Gap of an XYZ ferromagnet at its factorizing field on the Shastry–Sutherland lattice

Spins ½ sit on the Shastry–Sutherland lattice (each site has 4 axial bonds and 1 diagonal bond). H sums a term h over the bonds: P + (3/2)Q on axial bonds and 2P + 3Q on diagonal bonds, where P projects on 3|↑↑⟩ − 5|↓↓⟩ and Q on the singlet. Bound the least nonzero level Δ in the limit of large tori.

All bounds are rounded outwards (lower ones down, upper ones up). The percentage width comes from the printed bounds.

In Pauli matrices, h = 5/8 − (81/136)XX′ − (21/136)YY′ − (1/8)ZZ′ − (2/17)(Z + Z′) on axial bonds and h = 5/4 − (81/68)XX′ − (21/68)YY′ − (1/4)ZZ′ − (4/17)(Z + Z′) on diagonal bonds. The two uniform products of |↑⟩ ± (√15/5)|↓⟩ have zero energy, and overlap by 1/4 per site.

Upper bounds. Call one ground state's spin 0 and the orthogonal spin 1. Then h on axial bonds gives 01 the energy 81/68 and 11 the energy 2/17, with amplitude −21/68 for 01 ↔ 10 and −√15/17 for 01 ↔ 11; h on diagonal bonds gives 01 the energy 81/34 and 11 the energy 4/17, with amplitude −21/34 for 01 ↔ 10 and −2√15/17 for 01 ↔ 11. Waves of a few flips become orthogonal to both ground states on large tori. One flip spread evenly over all sites costs 4 × 15/17 + 1 × 30/17 = 90/17. The normalized uniform waves of one flip, two on axial bonds and two on diagonal bonds have the matrix [[90/17,−2√30/17,−2√30/17], [−2√30/17,194/17,−21/34], [−2√30/17,−21/34,166/17]], whose lowest level gives Δ ≤ 5.12. Bloch waves of all configurations within 1, 2 moves of one flip (14, 68 per cell, 0.04 s) give 5.12, 5.11, and 95.5% of the best one's weight is on single flips. Allowing up to 4 moves gains nothing in the first 3 digits.

Lower bounds come from H² ≥ γH. In H², products of disjoint bonds are ≥ 0, and adjacent ones obey {h,h′} ≥ −c(h + h′), with c set by the worse parity sector of three spins:
axial then axial, on ↓↑↑, ↑↓↑, ↑↑↓, ↓↓↓: h + h′ = [[69,−51,0,−30], [−51,102,−51,0], [0,−51,69,−30], [−30,0,−30,100]]/68, {h,h′} = [[1836,−3519,3501,−3030], [−3519,5202,−3519,3060], [3501,−3519,1836,−3030], [−3030,3060,−3030,5000]]/4624, c = 0.3549 ≤ 0.355
axial then diagonal, on ↓↑↑, ↑↓↑, ↑↑↓, ↓↓↓: h + h′ = [[87,−51,0,−60], [−51,153,−102,0], [0,−102,120,−30], [−60,0,−30,150]]/68, {h,h′} = [[1836,−3519,3501,−3030], [−3519,5202,−3519,3060], [3501,−3519,1836,−3030], [−3030,3060,−3030,5000]]/2312, c = 0.5033 ≤ 0.504
Also h ≤ h² ≤ (3/2)h on axial bonds and 2h ≤ h² ≤ 3h on diagonal bonds. So the weakest bonds, the axial ones, are left with γ = 1 − 6 × 0.355 − 2 × 0.504 ≈ −2.1, which proves nothing.

Knabe's argument squares the star of bonds at each site, which counts each adjacent pair once and each h² twice. The star of 5 has gap ≥ 1.085. Then the weakest bonds, the diagonal ones, are left with γ = 1.085 + 1.085 − 3 ≈ −0.83, which proves nothing.
The triangles of bonds have gap 32/17. Square each instead, correct the count of h², and pay c for the adjacent pairs left over. Then the weakest bonds, the diagonal ones, are left with γ = 2 × 32/17 − 3 − 4 × 0.504 ≈ −1.3, which proves nothing.

A semidefinite program instead splits H² − γH, sharing out its nearby products and each P and Q among clusters so that every cluster's operator is ≥ 0:
clusters added | shapes so far | unknown weights | Δ ≥ | seconds
three connected sites | 4 | 12 | 0.388 | 0.03
a site with its neighbours and all their mutual bonds | 5 | 38 | 1.96 | 0.09
loops of 3 and 4 sites | 6 | 42 | 2.71 | 0.1
all connected sets of 4 | 20 | 171 | 2.71 | 0.3
all connected sets of 5 | 72 | 1005 | 4.10 | 3
Without the products of disjoint bonds, the last row would give 1.79.

So 4.10 ≤ Δ ≤ 5.11, a width of 20% of the upper bound.